The fourth gap of the optical superlattice −2 cos 6x + 0.8 cos 8x

An atom on the infinite line has H = −d²/dx² + V with V = −2 cos 6x + 0.8 cos 8x, of period π, in recoil units. Bound the gap between bands 4 and 5.

Bounds are rounded outwards (lower ones down, upper ones up). Percentages, and bounds on the gap for this V, come from the printed numbers.

V is even, so by Floquet theory gap n lies between the levels aₙ and bₙ that grow out of cos nx and sin nx. Here they are a₄ and b₄, of period π. Subdividing the period proves V ≥ v = −2.55, against −2.8 from the amplitudes alone.

a₄ is the third level among 1, cos 2x, cos 4x, …, where
V × 1 = −2 cos 6x + 0.8 cos 8x
V cos 2x = −cos 4x + 0.4 cos 6x − cos 8x + 0.4 cos 10x
V cos 4x = −cos 2x + 0.4 cos 4x − cos 10x + 0.4 cos 12x
Twice the mean of f(H − E)g, for f and g up to cos 4x, is the matrix

  [−2E, 0, 0]
  [0, 4 − E, −1]
  [0, −1, 16.4 − E]

At E = 16.481 its pivots in Gaussian elimination (exact in sign) are −33.0, −12.5 and −0.000878. As three are negative, min–max gives a₄ < 16.481. On the omitted waves H − E ≥ q² + v − E, where q ≥ 6 is the wave number. So the Schur complement is at least the matrix minus Σ uuᵀ/(q² + v − E), with u each wave's column of couplings. For the lower bound take E = 16.465:

omitted | u | denominator
cos 6x | (−2, 0.4, 0) | 36 − 2.55 − 16.465 = 16.985
cos 8x | (0.8, −1, 0) | 64 − 2.55 − 16.465 = 44.985
cos 10x | (0, 0.4, −1) | 100 − 2.55 − 16.465 = 80.985
cos 12x | (0, 0, 0.4) | 144 − 2.55 − 16.465 = 124.985

The entries that change are
(1, 1): −32.93 − 4/16.985 − 0.64/44.985 ≈ −33.179729
(1, 2): 0 + 0.8/16.985 + 0.8/44.985 ≈ 0.064884
(2, 2): −12.465 − 0.16/16.985 − 1/44.985 − 0.16/80.985 ≈ −12.498625
(2, 3): −1 + 0.4/80.985 ≈ −0.995061
(3, 3): −0.065 − 1/80.985 − 0.16/124.985 ≈ −0.078628

The pivots become −33.2, −12.5 and 0.000593. As only two are negative, a₄ ≥ 16.465.

b₄ is the second level among sin 2x, sin 4x, sin 6x, …, where
V sin 2x = sin 4x − 0.4 sin 6x − sin 8x + 0.4 sin 10x
V sin 4x = sin 2x − 0.4 sin 4x − sin 10x + 0.4 sin 12x
V sin 6x = −0.4 sin 2x − sin 12x + 0.4 sin 14x
Up to sin 6x the matrix is

  [4 − E, 1, −0.4]
  [1, 15.6 − E, 0]
  [−0.4, 0, 36 − E]

At E = 15.686 its pivots are −11.7, −0.000428 and 23.1. As two are negative, b₄ < 15.686. For the lower bound take E = 15.672:

omitted | u | denominator
sin 8x | (−1, 0, 0) | 64 − 2.55 − 15.672 = 45.778
sin 10x | (0.4, −1, 0) | 100 − 2.55 − 15.672 = 81.778
sin 12x | (0, 0.4, −1) | 144 − 2.55 − 15.672 = 125.778
sin 14x | (0, 0, 0.4) | 196 − 2.55 − 15.672 = 177.778

The entries that change are
(1, 1): −11.672 − 1/45.778 − 0.16/81.778 ≈ −11.69580
(1, 2): 1 + 0.4/81.778 ≈ 1.00489
(2, 2): −0.072 − 1/81.778 − 0.16/125.778 ≈ −0.08550
(2, 3): 0 + 0.4/125.778 ≈ 0.00318
(3, 3): 20.328 − 1/125.778 − 0.16/177.778 ≈ 20.31915

The pivots become −11.7, 0.000839 and 19.2. As only one is negative, b₄ ≥ 15.672.

So 0.779 ≤ a₄ − b₄ ≤ 0.809. With other numbers of waves in each sector:

waves | b₄ | a₄ | uncertainty/gap | time
3 | [15.672, 15.686] | [16.465, 16.481] | 3.8% | 8 ms
4 | [15.672, 15.686] | [16.465, 16.481] | 3.8% | 5 ms
5 | [15.6731, 15.6744] | [16.465, 16.480] | 2.1% | 2 ms
6 | [15.67316006, 15.67316076] | [16.4660, 16.4673] | 0.16% | 2 ms
7 | [15.67316006, 15.67316075] | [16.46603710, 16.46603807] | 0.00021% | 2 ms

The gap therefore lies in [0.79287635, 0.79287801].

Perturbatively, a₄ − b₄ is about twice the amplitude for scattering from wave number −4 to 4. Keeping only forward steps:
−4 → 4: 0.4
Twice that is about 0.800, which is 1.01 times the true value.

Changing one amplitude:

amplitude of cos 8x | a₄ − b₄
−0.8 | [−0.793, −0.792]
0 | 0, as the period shortens
0.4 | [0.396, 0.397]
0.8 | [0.792, 0.793]
1.6 | [1.58, 1.59]
2.4 | [2.37, 2.38]